Pair binding on the complete graph on 5 sites in the repulsive Hubbard model, over a range of U

The five sites have one orbital each, and the 10 bonds are 1–2–3–4–5, 1–3, 1–4, 1–5, 2–4, 2–5 and 3–5. The Hamiltonian is H = −t Σ hᵢⱼ + U Σ nᵢ↑nᵢ↓, where hᵢⱼ = Σσ (c†ᵢσ cⱼσ + h.c.) hops along a bond. Here t = 1, so energies are in units of t.

E(N) is the lowest energy of this finite model with N electrons, and Δ = E(4) + E(2) − 2E(3) is negative when a pair binds. What is its sign throughout 6 ≤ U ≤ 16?

Lower bounds are rounded down (after a tiny safety margin that can shift even round values), and intervals where Δ's sign is proved are rounded inwards. Percentages come from the printed intervals.

The one-electron levels are −4 and 1 (four times), so three free electrons leave an open shell, with one in the four orbitals at 1. Values on a grid prove nothing in between, but each E is a minimum of functions linear in U, and so is concave. It therefore lies above the chord through any two lower bounds, between their points, and below the straight line ⟨H(U)⟩ of any one trial state, whose slope is that state's number of doubly occupied sites. The lower bounds below come from verified Cholesky factorizations (the numbers of multiplets are 25 for N = 2, 50 for N = 3 and 100 for N = 4; 0.08 s in all), and the lines from the lowest state at each point, rounded upwards.

U | E(2) ≥ | line above E(2) | E(3) ≥ | line above E(3) | E(4) ≥ | line above E(4)
6 | −7.2112 | −7.7149 + 0.084U | −5.5466 | −6.365 + 0.1365U | −3.9595 | −5.0666 + 0.1846U
8 | −7.0623 | −7.5892 + 0.0659U | −5.3120 | −6.1175 + 0.1008U | −3.6436 | −4.7226 + 0.1349U
12 | −6.8489 | −7.3659 + 0.0431U | −5.0001 | −5.7218 + 0.0602U | −3.2298 | −4.1766 + 0.079U
16 | −6.7047 | −7.1863 + 0.0302U | −4.8049 | −5.4368 + 0.0395U | −2.9762 | −3.7894 + 0.0509U

The lines above the mean of E(2) and E(4) from U = 12 and 16 meet at U ≈ 13.824, at a height of −4.9273. The rival chord, under E(3), is at −4.9111 there and clears both ends too, so Δ < 0 on that whole interval. The points were chosen one at a time, each near the middle of a long stretch that was still open. Using every interval's chords and the lines from its two ends, they decide this much:

point added | proved | share of the range left open
6 and 16 | Δ < 0 on (6, 6.63) and (14.99, 16) | 84%
12 | Δ < 0 on (6, 6.88) and (10.72, 16) | 38%
8 | Δ < 0 on (6, 16) | 0%

Repulsion alone thus binds a pair here: at U = 8, two copies of the cluster gain at least 0.0814 (in units of t) by holding 2 and 4 electrons instead of 3 each.